Li²⁺ in a spherical cavity with a screening cloud: hypervirial bounds

In atomic units, H = −½∇² − 3/r + 1 − (1/27)r² acts in the 3D continuum region r < 3, with ψ = 0 at r = 3. The terms after the first two are the potential of a uniform cloud of charge −2 that fills the ball. Use moments of the density to locate E, the lowest level with ℓ = 1, and its force on the wall at r = R = 3, meaning −∂E/∂R at fixed potential. Levels are counted within that sector.

Bounds, including intermediate ones, are rounded outwards (lower ones down, upper ones up), and the e at which the search starts is rounded down. Gaps come from the printed numbers.

With r = 3x and e = 18E, u = r × (radial function) obeys −u″ + Qu = eu, where Q = 2/x² − 18/x + 18 − 6x². Let ∫u² dx = 1 and w = u′(1)². For g(0) = 0, the commutator with g∂ + ∂g gives ⟨Dg⟩ = g(1)w, where Dg = ½g‴ + 2(e − Q)g′ − Q′g. So
  g = x: w = 2e + 18⟨1/x⟩ − 36 + 24⟨x²⟩
  g = x²: w = 4e⟨x⟩ − 4⟨1/x⟩ + 54 − 72⟨x⟩ + 36⟨x³⟩
  g = x³: w = 6e⟨x²⟩ − 5 + 90⟨x⟩ − 108⟨x²⟩ + 48⟨x⁴⟩
  g = x⁴: w = 8e⟨x³⟩ + 126⟨x²⟩ − 144⟨x³⟩ + 60⟨x⁵⟩
  g = x⁵: w = 10e⟨x⁴⟩ + 14⟨x²⟩ + 162⟨x³⟩ − 180⟨x⁴⟩ + 72⟨x⁶⟩
  g = x⁶: w = 12e⟨x⁵⟩ + 40⟨x³⟩ + 198⟨x⁴⟩ − 216⟨x⁵⟩ + 84⟨x⁷⟩
  g = x⁷: w = 14e⟨x⁶⟩ + 81⟨x⁴⟩ + 234⟨x⁵⟩ − 252⟨x⁶⟩ + 96⟨x⁸⟩
  g = x⁸: w = 16e⟨x⁷⟩ + 140⟨x⁵⟩ + 270⟨x⁶⟩ − 288⟨x⁷⟩ + 108⟨x⁹⟩
If Dg > 0 inside and g(1) ≤ 0, the two sides have opposite signs, so no level has that e. Dg is linear in e, so checking two energies excludes all between. The windows below are placed knowing the levels, from local-energy bounds.

The terms 1 − (1/27)r² are at least 2/3. Removing the wall at r = 3 lowers every level, to the Coulomb level n = 1 + 1 = 2, so E ≥ −3²/(2·2²) + 2/3 ≥ −0.4584. The search therefore starts at e = −9.

g = 6x + 27x² − 379x³ + 1076x⁴ − 1361x⁵ + 823x⁶ − 192x⁷ has g(1) = 0 and
  x·Dg = e(12x + 108x² − 2274x³ + 8608x⁴ − 13610x⁵ + 9876x⁶ − 2688x⁷) + 3137x − 36054x² + 157598x³ − 341534x⁴ + 374190x⁵ − 158136x⁶ − 49608x⁷ + 69132x⁸ − 18432x⁹.
At e = −9 that is 3029x − 37026x² + 178064x³ − 419006x⁴ + 496680x⁵ − 247020x⁶ − 25416x⁷ + 69132x⁸ − 18432x⁹, which stays above 4.9x on 0 < x < 1, coming closest near x = 1.
At e = −6 that is 3065x − 36702x² + 171242x³ − 393182x⁴ + 455850x⁵ − 217392x⁶ − 33480x⁷ + 69132x⁸ − 18432x⁹, which stays above 0.86x on 0 < x < 1, coming closest near x = 0.61.
This excludes −9 ≤ e ≤ −6.

g = 3x − 42x² + 129x³ − 515x⁵ + 830x⁶ − 530x⁷ + 125x⁸ has g(1) = 0 and
  x·Dg = e(6x − 168x² + 774x³ − 5150x⁵ + 9960x⁶ − 7420x⁷ + 2000x⁸) + 222 − 3021x + 14634x² − 21070x³ − 51742x⁴ + 220302x⁵ − 285800x⁶ + 130230x⁷ + 33720x⁸ − 50880x⁹ + 13500x¹⁰.
At e = 8 that is 222 − 2973x + 13290x² − 14878x³ − 51742x⁴ + 179102x⁵ − 206120x⁶ + 70870x⁷ + 49720x⁸ − 50880x⁹ + 13500x¹⁰, which stays above 0.49 on 0 < x < 1, coming closest near x = 0.56.
At e = 11 that is 222 − 2955x + 12786x² − 12556x³ − 51742x⁴ + 163652x⁵ − 176240x⁶ + 48610x⁷ + 55720x⁸ − 50880x⁹ + 13500x¹⁰, which stays above 1 on 0 < x < 1, coming closest near x = 0.20.
This excludes 8 ≤ e ≤ 11.

Local-energy bounds show that the lowest level is the only one between e = −6 and 8, with the next Δ ≈ 32.7 higher. For each degree of g, linear programs extend chains of excluded windows inwards from those two values until the steps become small, each aimed part of the way to the known level and checked exactly. On what is left, any g with g(1) = 1 puts w between the extremes of Dg.
degree | new windows | e ≥ | e ≤ | gap/Δ | w ≥ | w ≤ | seconds
4 | 0 | −6 | 8 | 0.43 | 4 | 32 | 0.06
6 | 0 | −6 | 8 | 0.43 | 6 | 31 | 0.09
8 | 10 | −5.0 | 1.0 | 0.18 | 7.9 | 16.4 | 0.3
10 | 11 | −2.23 | −1.51 | 0.022 | 11.3 | 12.5 | 0.4
12 | 12 | −1.912 | −1.817 | 0.0029 | 11.81 | 11.96 | 0.5
14 | 15 | −1.886 | −1.862 | 7.3e-4 | 11.856 | 11.890 | 0.7
16 | 24 | −1.8808 | −1.8718 | 2.8e-4 | 11.863 | 11.877 | 1
The best of these give −0.10449 ≤ E ≤ −0.10398, and the force w/(2R³) = w/54 lies between 0.21968 and 0.21995.

The eigenfunction has e ≈ −1.88, ⟨1/x⟩ ≈ 2.538, ⟨x⟩ ≈ 0.4674 and ⟨x²⟩ ≈ 0.2475 (uncertified), so the first relation reads w ≈ −3.76 + 45.68 − 36.00 + 5.94 ≈ 11.9.